Choosing moments to bound the energy of a C₁₂H₁₀ non-Kekulé diradical with one square and one pentagon in the Hubbard model

The molecule is C₁₂H₁₀, with the SMILES [CH2]C(=C)C=C1C=CC2=C1C([CH2])=C2. Its 12 carbons, numbered in that order, have one π orbital each, and the 13 bonds are 1–2–3, 4–5–…–11, 2–4, 5–9, 8–12 and 10–12. The Hamiltonian is H = −t Σ hᵢⱼ + U Σ nᵢ↑nᵢ↓, where hᵢⱼ = Σσ (c†ᵢσ cⱼσ + h.c.) hops along a bond. Here t = 1 and U = 4, so energies are in units of t.

E₀ is the lowest energy of this finite lattice model with 12 π electrons. Which of 12 families of constraints raise a lower bound on it most cheaply?

Bounds are rounded outwards (lower ones down, upper ones up), and in the table of candidates, shares between 1.5% and 2% are rounded down. Unless stated otherwise, gaps and percentages come from the printed numbers.

The Hückel levels are −2.497, −1.859, −1.420, −1, −0.454, 0 (twice), 0.319, 1, 1.560, 1.975 and 2.377, so 12 free electrons leave an open shell, with two in the two orbitals at 0, at a total of −14.46. With the interaction, the best determinant found, which breaks spin symmetry with |n↑ − n↓| up to 0.89, gives E₀ ≤ −5.535, and a Lanczos vector of spin 1 over 853,776 determinants gives E₀ ≤ −6.750. Their difference, 1.215, serves as the correlation energy.

A ground state makes the matrix ⟨A†B⟩ positive semidefinite for A, B in any list of operators, and has ⟨A†(Σnᵢ − 12)⟩ = 0, so the least ⟨H⟩ under these conditions is a lower bound. The first list has 1, cᵢσ, nᵢ, nᵢ↑nᵢ↓, cᵢ↑cᵢ↓, the spins Sᵢ and their adjoints. Averaging over spin rotations and the symmetry (1↔3) leaves 413 unknown moments, and the bound is −14.422. No state has the optimal moments found. They make atom 2 empty, single and double with probabilities p₀ = 0.000, p₁ = 1.000 and p₂ = 0.000, for which Cauchy–Schwarz limits √(⟨h₁₂⟩² + ⟨h₂₃⟩² + ⟨h₂₄⟩²) to √(8p₁)(√p₀ + √p₂) = 0.00, yet they have √(1.245² + 1.245² + 0.915²) = 1.98.

At atom 2 the equations of motion are
  [c₂↑, H] = −c₁↑ − c₃↑ − c₄↑ + 4n₂↓c₂↑,
  [n₂↓c₂↑, H] = 4n₂↓c₂↑ − (n₂↓c₁↑ − S⁻₂c₁↓ + c†₁↓c₂↑c₂↓) − (n₂↓c₃↑ − S⁻₂c₃↓ + c†₃↓c₂↑c₂↓) − (n₂↓c₄↑ − S⁻₂c₄↓ + c†₄↓c₂↑c₂↓).
They suggest some of these 12 candidates, each taken together with adjoints, spin-rotated images and i ↔ j:
- Hubbard operators: nᵢ↓cᵢ↑ on the 12 atoms
- hops: Σσ c†ᵢσ cⱼσ on the 13 bonds
- triplet pairs: cᵢ↑cⱼ↑ on the 13 bonds
- spin-dressed electrons: Sᶻᵢcⱼ↑ + S⁻ᵢcⱼ↓ on the 13 bonds
- charge-dressed electrons: nᵢcⱼ↑ on the 13 bonds
- pair-dressed holes: c†ⱼ↓cᵢ↑cᵢ↓ on the 13 bonds
- electron triples: cᵢ↑cᵢ↓cⱼ↑ on the 13 bonds
- spin twists: Sᵢ×Sⱼ on the 13 bonds
- distant spin dressings: Sᶻᵢcₖ↑ + S⁻ᵢcₖ↓ on the 17 pairs i, k two bonds apart
- distant pair dressings: c†ₖ↓cᵢ↑cᵢ↓ on the 17 pairs i, k two bonds apart
- two-site density matrices: ρ ⪰ 0 on the 13 bonds
- three-site density matrices: ρ ⪰ 0 on the 19 connected triples

Each round tries every candidate left. The table gives the share of the remaining gap that it closes, and in brackets the moments that it adds. Of those that close at least 2% and a third of the round's largest share, the best per added moment is kept. A row ends when its family is kept, and too large means over 3500 moments. Nothing tried in round 5 reaches 2%, so we stop there. Figures for sets whose bounds aren't printed use unrounded values.

candidate | round 1 | round 2 | round 3 | round 4 | round 5
Hubbard operators | 82% (167) | 72% (131)
hops | 45% (376) | 26% (352) | 0% (352) | 0% (352) | <0.1% (312)
triplet pairs | 0% (67) | 0.1% (67) | 0% (67) | 0% (67) | 0% (67)
spin-dressed electrons | 0% (504) | 40% (468) | 56% (686)
charge-dressed electrons | 59% (502) | 37% (466) | 16% (684) | 3% (1089) | too large
pair-dressed holes | 47% (475) | 19% (451) | 7% (669) | 3% (1074) | too large
electron triples | 0% (344) | 7% (320) | 0% (320) | 0% (302) | 0% (302)
spin twists | 0% (67) | 20% (67) | 4% (67) | 14% (67) | 0.4% (67)
distant spin dressings | 0% (750) | 16% (750) | 33% (958) | 49% (1501)
distant pair dressings | 0.5% (700) | 6% (700) | 3% (951) | 1.8% (1495) | too large
two-site density matrices | 35% (36)
three-site density matrices | 66% (1281) | 48% (1245) | 19% (1198) | 31% (1004) | too large

round | added | moments | largest block | seconds for the kept set | E₀ ≥ | gap/correlation energy
1 | two-site density matrices | 449 | 22 | 0.5 | −11.719 | 409%
2 | Hubbard operators | 580 | 22 | 0.6 | −8.157 | 116%
3 | spin-dressed electrons | 1266 | 46 | 2.1 | −7.370 | 51%
4 | distant spin dressings | 2767 | 77 | 14 | −7.069 | 26%

The spin-dressed electrons work together with the two-site density matrices: they raise the bound by under 0.001 in round 1, but by 1.994 in round 2. Once the Hubbard operators are in, the gain from three-site density matrices falls from 2.360 to 0.272. Leaving one family out of the final set multiplies its gap by 1.00 (two-site density matrices), 8.4 (Hubbard operators), 3.0 (spin-dressed electrons) and 1.94 (distant spin dressings).

Here are some uncertified moments of the optima found, beside the symmetry-averaged trial state's. Some spin correlations are left out.

moment | round 1 | round 2 | round 4 | trial state
⟨n₁⟩ | 0.998 | 1.000 | 0.999 | 0.999
⟨n₂⟩ | 1.000 | 0.999 | 0.998 | 0.999
⟨n₄⟩ | 0.999 | 0.997 | 0.996 | 0.993
⟨n₅⟩ | 1.000 | 1.002 | 1.001 | 0.998
⟨n₆⟩ | 1.004 | 1.001 | 1.003 | 1.006
⟨n₁↑n₁↓⟩ | 0.044 | 0.044 | 0.053 | 0.055
⟨n₂↑n₂↓⟩ | 0.049 | 0.121 | 0.120 | 0.121
⟨n₄↑n₄↓⟩ | 0.049 | 0.072 | 0.091 | 0.092
⟨n₅↑n₅↓⟩ | 0.054 | 0.112 | 0.122 | 0.120
⟨n₆↑n₆↓⟩ | 0.063 | 0.084 | 0.096 | 0.101
⟨h₁₂⟩ | 1.141 | 1.029 | 0.931 | 0.961
⟨h₂₄⟩ | 1.122 | 0.880 | 0.845 | 0.747
⟨h₄₅⟩ | 1.179 | 0.965 | 1.010 | 1.038
⟨h₅₆⟩ | 1.121 | 0.902 | 0.735 | 0.611
⟨h₅₉⟩ | 0.930 | 0.887 | 0.894 | 0.869
⟨S₁·S₂⟩ | – | – | −0.309 | −0.329
⟨S₂·S₄⟩ | – | – | −0.227 | −0.187
⟨S₄·S₅⟩ | – | – | −0.311 | −0.342
⟨S₅·S₆⟩ | – | – | −0.169 | −0.104

The mean occupations per one-electron orbital, each rounded on its own, are:

level | round 1 | round 2 | round 4 | trial state
−2.497 | 1.991 | 1.927 | 1.866 | 1.861
−1.859 | 1.982 | 1.880 | 1.817 | 1.808
−1.420 | 1.974 | 1.812 | 1.792 | 1.758
−1.000 | 1.981 | 1.694 | 1.716 | 1.647
−0.454 | 1.855 | 1.389 | 1.495 | 1.562
0.000 | 1.022 | 0.996 | 1.008 | 1.000
0.319 | 0.061 | 0.682 | 0.497 | 0.481
1.000 | 0.080 | 0.287 | 0.283 | 0.326
1.560 | 0.009 | 0.154 | 0.209 | 0.230
1.975 | 0.006 | 0.106 | 0.169 | 0.178
2.377 | 0.017 | 0.077 | 0.141 | 0.148

With the multipliers checked in interval arithmetic, the families kept give −7.069 ≤ E₀ ≤ −6.750. For other values of U, here is the bracket with the first list and Hubbard operators, and the share of it that one more family closes.

U | 1 | 2 | 8 | 16
E₀ ≤ | −11.893 | −9.762 | −3.905 | −2.052
E₀ ≥ | −12.262 | −10.577 | −5.385 | −3.063
hops | 0% | 0% | 0% | 0%
triplet pairs | 0% | 0% | 0% | 0%
spin-dressed electrons | 60% | 58% | 59% | 63%
charge-dressed electrons | 11% | 13% | 17% | 15%
pair-dressed holes | 8% | 7% | 4% | 2%
electron triples | 0% | 0% | 0% | 0%
spin twists | 0% | 0% | 0% | 0%
distant spin dressings | 52% | 43% | 23% | 13%
distant pair dressings | 11% | 6% | 1% | 0.1%
two-site density matrices | 0% | 0% | 0% | 0%
three-site density matrices | 17% | 16% | 26% | 32%